A gap from dropping squares of the density: 7 electrons in 5 orbitals of ClF⁺ at 2.55 Å

ClF⁺, with its nuclei 2.55 Å apart along z. We keep 7 electrons in 5 atom-centred combinations of ROHF/cc-pVDZ orbitals of the doublet, and freeze the other 18. They are 1 = s(Cl), 2 = px(Cl), 3 = p(Cl→F), 4 = p(F→Cl), 5 = py(Cl).
H = Σ h_pq E_pq + ½ Σ (pq|rs) (E_pq E_rs − δ_qr E_ps), where E_pq = a†_p↑ a_q↑ + a†_p↓ a_q↓. It is defined by these rounded integrals, in millihartree, with h_pq = h_qp and (pq|rs) = (qp|rs) = (rs|pq). Any others are small, and are set to zero.
h11 = −4270, h22 = −3625, h33 = −3609, h44 = −2247, h55 = −3649, h13 = −103, h14 = −22, h34 = −47
(11|11) = 600, (11|22) = 552, (11|33) = 535, (11|44) = 207, (11|55) = 558, (22|22) = 558, (22|33) = 487, (22|44) = 208, (22|55) = 500, (33|33) = 544, (33|44) = 243, (33|55) = 491, (44|44) = 904, (44|55) = 208, (55|55) = 568
(12|12) = 121, (13|13) = 112, (14|14) = 1, (15|15) = 122, (23|23) = 31, (25|25) = 31, (34|34) = 3, (35|35) = 31
(11|13) = −18, (11|14) = 1, (11|34) = −3, (22|13) = 5, (22|34) = −1, (33|13) = 27, (33|14) = 2, (33|34) = 3, (44|13) = 41, (44|14) = −12, (44|34) = −16, (55|13) = 5, (55|34) = −1
(12|23) = 8, (12|24) = −1, (13|14) = −3, (13|34) = 7, (14|34) = 1, (15|35) = 8, (15|45) = −1, (23|24) = −1, (35|45) = −1

The aim is a proved window on the lowest doublet level of one symmetry, with a gap that comes from an operator below H whose levels can be written down. The exact low levels and their states were computed first, by diagonalization. No proof relies on them, but they were used to pose the problem, and help to choose the symmetry, where to start, which bounds to try or keep and when to stop. A ket such as |22udu⟩ is the normalized, spin-adapted configuration with those occupations n1, n2, …, where u and d are single electrons that raise and lower the running spin by ½ (Condon–Shortley phases, creators in orbital order). Numbers are shown rounded, so 0.00 need not be exactly zero, and bounds are rounded outwards. Any number whose inputs aren't all shown comes from unrounded values, and a list of the lowest or largest may stop within a tie.

Setting up
Every term of H conserves the parity of n2 and of n5. E₁ ≤ E₂ ≤ … are the levels of H on the 10 doublet configurations of 7 electrons with n2 even and n5 odd.
Measure energies from ⟨22udu|H|22udu⟩ = −16548.5. The mean field of |22udu⟩, F_pq = h_pq + Σ_r n_r [(pq|rr) − ½(pr|rq)], has F11 = −1504.5, F22 = −920, F33 = −719, F44 = −516.5, F55 = −718.5, F13 = −64, F14 = −27 and F34 = −58.
The lowest diagonal energies:
  |22udu⟩ at 0
  ⟨22uud|H|22uud⟩ = −2(34|34) + (35|35) = −2·3 + 31 = 25
  ⟨2220u|H|2220u⟩ = F33 − F44 + ½(33|33) + ½(44|44) − (33|44) − (34|34) = −719 + 516.5 + ½·544 + ½·904 − 243 − 3 = 275.5 (p(F→Cl) → p(Cl→F))
  ⟨u22du|H|u22du⟩ = F33 − F11 + ½(33|33) − (11|33) + ½(13|13) + 1.5(14|14) − 1.5(34|34) = −719 + 1504.5 + ½·544 − 535 + ½·112 + 1.5 − 1.5·3 = 575.5 (s(Cl) → p(Cl→F))
  |2202u⟩ at 680.5

A trial state for E₁
Let ψ be the normalized lowest state in a trial space of selected configurations, with the mean μ (an upper bound), the residual r = (H − μ)ψ and the variance σ² = |r|². Select |22udu⟩. Then μ = 0.0 and σ² = 19200. Adding a configuration f, with residual r and Δ = H_ff − μ, should lower μ by the second-order gain √(Δ²/4 + r²) − Δ/2 ≈ r²/Δ. Each addition cancels its share of σ², but brings new residuals.
Candidates to add:
  |2220u⟩: r = −68.6, Δ = 275.5, gain 16, share 24.5%
  |22uud⟩: r = 27, Δ = 25, gain 17, share 4%
  |2202u⟩ (p(Cl→F) → p(F→Cl)): r = −95, Δ = 680.5, gain 13, share 47%
  |u22du⟩: r = 52, Δ = 575.5, gain 4.7, share 14%
Add |2220u⟩, |22uud⟩ and |2202u⟩, the best three of these for μ. Then μ = −38.8 and σ² = 3020. Choosing by share gives μ = −31.1, σ² = 2140. If the first level is E and the second is at least β > μ, then ⟨(H − E)(H − β)⟩ ≥ 0 gives Temple's bound E ≥ μ − σ²/(β − μ), whose last term is the loss.

Dropping every square
For any occupations ν, put ρ_pp = n_p − ν_p and, for p < q, ρ_pq = E_pq + E_qp. With a and b running over these pairs, H = c + Σ u_a ρ_a + W, where W = ½ Σ (a|b) ρ_a ρ_b and u_pq = h_pq + Σ_r [ν_r (pq|rr) − ½(pr|rq)]. Any part of W with a positive definite matrix is a sum of squares and can be dropped, as in Onsager's argument.
Take ν from |22udu⟩, so that u_pq = F_pq + ½ Σ_r (ν_r − 1)(pr|rq):
  u11 = −1504.5 + ½(600 + 121) = −1144
  u22 = −920 + ½(121 + 558) = −580.5
  u33 = −719 + ½(112 + 31) = −647.5
  u44 = −516.5 + ½(1) = −516
  u55 = −718.5 + ½(122 + 31) = −642
  u13 = −69, u14 = −27, u34 = −60
There W has the mean ½ Σ (pq|pq)⟨ρ_pq²⟩ = ½·112 + ½ + ½·122 + ½·31 + ½·31 + 2·3 + ½·31 = 170, so c = −170. The rounded matrix (a|b) is positive definite, by an exact check, once 0.5 is added to each (pq|pq) with p < q. As ρ_pq² ≤ 4, this shows that W ≥ −½·0.5·4·10 = −10. That leaves the one-electron operator 5074.5 + Σ u_pq E_pq. Rotating the orbitals within each symmetry to diagonalize u turns its diagonal into −1155.3, −580.5, −659.4, −492.7 and −642.0. The lowest fillings in this sector:
  22201, one doublet: 5074.5 − 2·1155.3 − 2·580.5 − 2·659.43 − 642.0 = −358.0
  22111, two doublets: −358.0 + 659.4 − 492.7 = −191.3
  20221, one doublet: −358.02 + 2·580.5 − 2·492.74 = −182.5
So E₁ ≥ −359 and E₂ ≥ −192. With β = −192, which isn't above μ, there's no bound yet.

Keeping the Coulomb terms
For a diagonal bound, keep back C = ½κ Σ (pp|qq) ρ_pp ρ_qq − ½η Σ ρ_pp² from W, and borrow ½ε ρ_pq² for each p < q, with ε large enough that the rest is positive definite given Σ ρ_pp = 0. Since ρ_pq is at most m = 2 − |n_p + n_q − 2| in size, H is at least the diagonal B = c + Σ u_pp ρ_pp + C − Σ |u_pq| m − ½ε Σ m². Scan 21 pairs of κ and η. With β for level 2 of B, these rows have the best pair and some others:
  κ = 0 and η = 0: ε = 0.5, β = −390.5
  κ = 0.5 and η = 0: ε = 10, β = −476
  κ = 0.8 and η = 0: ε = 178, β = −1988
  κ = 1 and η = 5: ε = 335.5, β = −3405.5
  κ = 1 and η = 10: ε = 122, β = −1484
  κ = 1 and η = 20: ε = 32, β = −674
  κ = 1 and η = 40: ε = 9, β = −467
With κ = 0 and η = 0, an exact check allows ε = 0.5, and B is lowest in this sector for these occupations:
  22201, one doublet: −170 − 131.5 + 0 − 174 − 4 = −479.5
  22111, two doublets: −170 + 0 + 0 − 216 − 4.5 = −390.5
  22021, one doublet: −170 + 131.5 + 0 − 258 − 4 = −300.5
So E₁ ≥ −480 and E₂ ≥ −391. With β = −391, which isn't above μ, there's no bound yet.

Giving the squares back to the lowest configurations
On |2220u⟩, |22uud⟩, |22udu⟩, |2202u⟩, |2022u⟩, |u22ud⟩ and |u22du⟩, B is −479.5, −390.5, −390.5, −300.5, −176.5, 139 and 139, whereas H_ff is 275.5, 25, 0, 680.5, 764.5, 695.5 and 575.5. On the rest, B ≥ 228. Of four such sets of lowest configurations that were tried, this one best combines a wide gap with a small matrix.
Let i and j run over a model space, and on the span of the other configurations let H be at least a diagonal matrix with entries b_f > e. Completing the square in their amplitudes folds them into the effective Hamiltonian M_ij = H_ij − Σ_f H_if H_fj/(b_f − e) (Löwdin's partitioning). As H − e has no more negative eigenvalues than M − e, and M falls as e rises, level k is at least the lesser of e and M's k-th eigenvalue.
Fold into |2220u⟩, |22uud⟩, |22udu⟩, |2202u⟩, |2022u⟩, |u22ud⟩ and |u22du⟩, with b_f = B_f and e = 20. This e is a round value near the best one, which was found numerically. The largest terms:
  |u2u2d⟩: couplings 0, −28.5, −0.87, −9.8, 0, 63.5, 0.87; H_ff = 1326, b_f − e = 208.5
  |u2d2u⟩: couplings −1.4, 0.87, 43.5, −52, −11, 0.87, 58.5; H_ff = 1397, b_f − e = 208.5
  |0222u⟩: couplings 1, 0, 4.2, 112, 121, −1.2, −50; H_ff = 1963.5, b_f − e = 738.5
Then:
  M11 = 275.5 − 1.4²/208.5 − 1²/738.5 = 275
  M22 = 25 − 28.5²/208.5 − 0.87²/208.5 = 21
  M33 = 0 − 43.5²/208.5 − 4.2²/738.5 − 0.87²/208.5 = −9
  M44 = 680.5 − 112²/738.5 − 52²/208.5 − 9.8²/208.5 = 650
  M47 = −10 + 52·58.5/208.5 + 112·50/738.5 + 9.8·0.87/208.5 = 12
M's lower triangle:
  |2220u⟩: 275.5
  |22uud⟩: 1, 21
  |22udu⟩: −68, 27, −9
  |2202u⟩: 2, −2, −85, 650
  |2022u⟩: −0.2, 0.05, 3, 10, 744
  |u22ud⟩: 1, 67, 7, 3, 0.2, 676
  |u22du⟩: −31, 7, 40, 12, 13, 105, 556
Its lowest eigenvalues are −47, 25, 284, 502 and 660. So E₂ ≥ 20. With β = 20, E₁ ≥ −38.8 − 3020/58.8 = −91.
Keeping squares within bonds was also tried, and gives β = −449 (computed), so it isn't used.

Improving the trial state for E₁
Candidates to add:
  |u22ud⟩: r = −0.379·58 + 0.90·6.9 + 0.20·1.2 = −15.5, Δ = 734, gain 0.33, share 8%
  |u22du⟩: r = 0.90·52 − 0.20·32 − 0.38·6.9 − 0.12·9.9 = 36.6, Δ = 614, gain 2.2, share 44%
  |u2d2u⟩ (s(Cl) → p(F→Cl)): r = 0.897·43.5 − 0.1176·52.3 − 0.38·0.87 − 0.20·1.4 = 32.26, Δ = 1436, gain 0.72, share 34%
  |0222u⟩ (s(Cl)² → p(Cl→F) p(F→Cl)): r = 0.118·112 + 0.90·4.2 + 0.20 = 17.2, Δ = 2002, gain 0.15, share 10%
Add |u22du⟩, |u2d2u⟩ and |0222u⟩, the best three of these for the window. Then μ = −41.8 and σ² = 480. So E₁ ≥ −41.84 − 480/61.8 = −49.7. Choosing by gain gives μ = −42.3, σ² = 498, E₁ ≥ −50.3. From here, aim for a window of at most 5 on E₁.
Candidates to add:
  |2022u⟩: r = 3.86, Δ = 806, gain 0.0185, share 3%
  |u22ud⟩: r = −20.55, Δ = 737, gain 0.57, share 88%
  |u2u2d⟩: r = 6.5, Δ = 1368, gain 0.031, share 9%
Add |u22ud⟩, the best one of these for the window. Then μ = −42.46 and σ² = 95.9. So E₁ ≥ −42.46 − 95.9/62.5 = −44.00. Instead, |2022u⟩ gives μ = −41.86, σ² = 465, E₁ ≥ −49.38; |u2u2d⟩ gives μ = −41.875, σ² = 454, E₁ ≥ −49.22.

Result
So E₁ lies in [−44, −42.46], a window of 1.54. Diagonalization gives E₁ = −42.540 and E₂ = 29 (computed).
Temple's loss with each β, for the states with σ² = 3020 and 95.9:
  no squares kept, β = −192: no bound
  Coulomb terms, β = −391: no bound
  folding, β = 20: 51 and 1.5
  the exact E₂, β = 29.5: 44 and 1.3

A second case: 7 electrons in 5 orbitals of ClF⁺ at 1.60 Å

ClF⁺, with its nuclei 1.60 Å apart along z. We keep 7 electrons in 5 localized ROHF/cc-pVDZ orbitals of the doublet, and freeze the other 18. Filled in the mean field: 1 = s(Cl), 2 = px(Cl), 3 = σ(Cl–F). Half filled: 4 = py(Cl). Empty: 5 = σ*(Cl–F).
Now H has these integrals:
h11 = −4333, h22 = −3778, h33 = −4132, h44 = −3749, h55 = −3350, h13 = −258, h15 = −125, h35 = −288
(11|11) = 625, (11|22) = 560, (11|33) = 408, (11|44) = 549, (11|55) = 444, (22|22) = 571, (22|33) = 420, (22|44) = 497, (22|55) = 429, (33|33) = 752, (33|44) = 434, (33|55) = 614, (44|44) = 550, (44|55) = 441, (55|55) = 559
(12|12) = 122, (13|13) = 29, (14|14) = 117, (15|15) = 63, (23|23) = 16, (24|24) = 30, (25|25) = 24, (34|34) = 13, (35|35) = 186, (45|45) = 24
(11|13) = −13, (11|15) = −33, (11|35) = 109, (22|13) = 14, (22|15) = 12, (22|35) = 92, (33|13) = 47, (33|15) = 81, (33|35) = −119, (44|13) = 11, (44|15) = 12, (44|35) = 70, (55|13) = 20, (55|15) = 41, (55|35) = −74
(12|23) = 13, (12|25) = 19, (13|15) = 40, (13|35) = 13, (14|34) = 8, (14|45) = 16, (15|35) = −16, (23|25) = 18, (34|45) = 14

The aim is a proved window on the lowest doublet level of one symmetry, with a gap that comes from an operator below H whose levels can be written down. Again the exact levels and states were used to pose the problem, and help to choose the symmetry, where to start, which bounds to try or keep and when to stop.

Setting up
Every term of H conserves the parity of n2 and of n4. E₁ ≤ E₂ ≤ … are the levels of H on the 10 doublet configurations of 7 electrons with n2 even and n4 odd.
Measure energies from ⟨222u0|H|222u0⟩ = −18269. The mean field of |222u0⟩ has F11 = −1432.5, F22 = −903, F33 = −1341.5, F44 = −674, F55 = −220 and F13 = −202.
The lowest diagonal energies:
  |222u0⟩ at 0
  ⟨22udu|H|22udu⟩ = F55 − F33 − (33|55) + 1.5(34|34) + ½(35|35) = −220 + 1341.5 − 614 + 1.5·13 + ½·186 = 620 (σ → σ*)
  ⟨22uud|H|22uud⟩ = F55 − F33 − (33|55) − ½(34|34) + 1.5(35|35) + (45|45) = −220 + 1341.5 − 614 − ½·13 + 1.5·186 + 24 = 804
  ⟨202u2|H|202u2⟩ = 2F55 − 2F22 + (22|22) + (55|55) − 4(22|55) + 2(25|25) = −2·220 + 2·903 + 571 + 559 − 4·429 + 2·24 = 828 (px(Cl)² → σ*²)
  |u22ud⟩ at 828.5

A trial state for E₁
Select |222u0⟩. Then μ = 0.0 and σ² = 40300.
Candidates to add:
  |220u2⟩ (σ² → σ*²): r = 186, Δ = 1470, gain 23, share 86%
  |022u2⟩ (s(Cl)² → σ*²): r = 63, Δ = 1959, gain 2.0, share 10%
Add |220u2⟩, the best one of these for μ. Then μ = −23.17 and σ² = 7920. Instead, |022u2⟩ gives μ = −2.0, σ² = 36200.

Dropping every square
Take ν from |222u0⟩, so that u_pq = F_pq + ½ Σ_r (ν_r − 1)(pr|rq):
  u11 = −1432.5 + ½(625 + 122 + 29 − 63) = −1076
  u22 = −903 + ½(122 + 571 + 16 − 24) = −560.5
  u33 = −1341.5 + ½(29 + 16 + 752 − 186) = −1036
  u44 = −674 + ½(117 + 30 + 13 − 24) = −606
  u55 = −220 + ½(63 + 24 + 186 − 559) = −363
  u13 = −202 + ½(−13 + 13 + 47 + 16) = −170.5
  u15 = 0 + ½(−33 + 19 + 13 − 41) = −21
  u35 = 6.5
There W has the mean ½ Σ (pq|pq)⟨ρ_pq²⟩ = ½·117 + 63 + ½·30 + 24 + ½·13 + 186 + ½·24 = 365, so c = −365. The rounded matrix (a|b) is positive definite, by an exact check, once 0.5 is added to each (pq|pq) with p < q. As ρ_pq² ≤ 4, this shows that W ≥ −½·0.5·4·10 = −10. That leaves the one-electron operator 5576 + Σ u_pq E_pq. Rotating the orbitals within each symmetry to diagonalize u turns its diagonal into −1227.8, −560.5, −885.0, −606.0 and −362.2. The lowest fillings in this sector:
  22210, one doublet: 5576 − 2·1227.82 − 2·560.5 − 2·885.01 − 606.0 = −376.7
  20212, one doublet: −376.7 + 2·560.5 − 2·362.17 = 20.0
  22111, two doublets: −376.65 + 885.0 − 362.17 = 146.2
So E₁ ≥ −377 and E₂ ≥ 20. With β = 20, E₁ ≥ −23.17 − 7920/43.2 = −207.

Keeping the Coulomb terms
Scan 21 pairs of κ and η. With β for level 2 of B, these rows have the best pair and some others:
  κ = 0 and η = 0: ε = 0.5, β = 26
  κ = 0.5 and η = 0: ε = 110.5, β = −870
  κ = 0.8 and η = 0: ε = 513, β = −4480
  κ = 1 and η = 5: ε = 10057.5, β = −90377.5
  κ = 1 and η = 10: ε = 4940.5, β = −44329.5
  κ = 1 and η = 20: ε = 2382, β = −21313
  κ = 1 and η = 40: ε = 1103, β = −9822
With κ = 0 and η = 0, an exact check allows ε = 0.5, and B is lowest in this sector for these occupations:
  22210, one doublet: −365 + 0 + 0 − 55 − 4 = −424
  20212, one doublet: −365 + 395 + 0 + 0 − 4 = 26
  22111, two doublets: −365 + 673 + 0 − 204.5 − 4.5 = 99
So E₁ ≥ −424 and E₂ ≥ 26. With β = 26, E₁ ≥ −23.17 − 7920/49.2 = −185.
Keeping squares within bonds was also tried, and gives β = −386 (computed), so it isn't used. Treating the lowest few configurations exactly was also tried, and gives β = 410 in the best try (computed), but the simpler bounds above are kept.

Improving the trial state for E₁
Candidates to add:
  |22udu⟩: r = 0.992·15 + 0.12·47 = 20.5, Δ = 643, gain 0.65, share 5%
  |202u2⟩: r = 0.992·24 − 0.124·16 = 21.8, Δ = 851, gain 0.56, share 6%
  |u2du2⟩ (s(Cl) σ → σ*²): r = 0.12·273 + 0.992·23 = 56, Δ = 1486, gain 2.1, share 40%
  |022u2⟩: r = 0.992·63 − 0.12·29 = 59, Δ = 1982, gain 1.8, share 44%
Add |u2du2⟩ and |022u2⟩, the best two of these for the window. Then μ = −27.6 and σ² = 1260. So E₁ ≥ −27.58 − 1264/53.6 = −51.2. From here, aim for a window of at most 0.5 on E₁.
Candidates to add:
  |22udu⟩: r = 20.45, Δ = 648, gain 0.645, share 33%
  |202u2⟩: r = 18.37, Δ = 856, gain 0.39, share 27%
  |u22du⟩ (s(Cl) → σ*): r = 22.28, Δ = 1003, gain 0.495, share 39%
This step's goal is to bring the window on E₁ below 0.46. Steps of up to three configurations were tried, but the best of each size falls short of that. Add them all. Then μ = −28.88 and σ² = 34.3. So E₁ ≥ −28.88 − 34.3/54.9 = −29.51.
The largest |r| are 5.5 on |22uud⟩, 1.6 on |u2ud2⟩ and 0.93 on |u22ud⟩. Add all above 5, which takes the trial space from seven to eight configurations. Then μ = −28.920 and σ² = 3.83. So E₁ ≥ −28.9199 − 3.83/54.9 = −28.990.

Result
So E₁ lies in [−28.99, −28.919], a window of 0.071. Diagonalization gives E₁ = −28.9225 and E₂ = 452 (computed).
Temple's loss with each β, for the states with σ² = 7920 and 3.83:
  no squares kept, β = 20: 180 and 0.078
  Coulomb terms, β = 26: 160 and 0.070
  the exact E₂, β = 452: 17 and 0.0080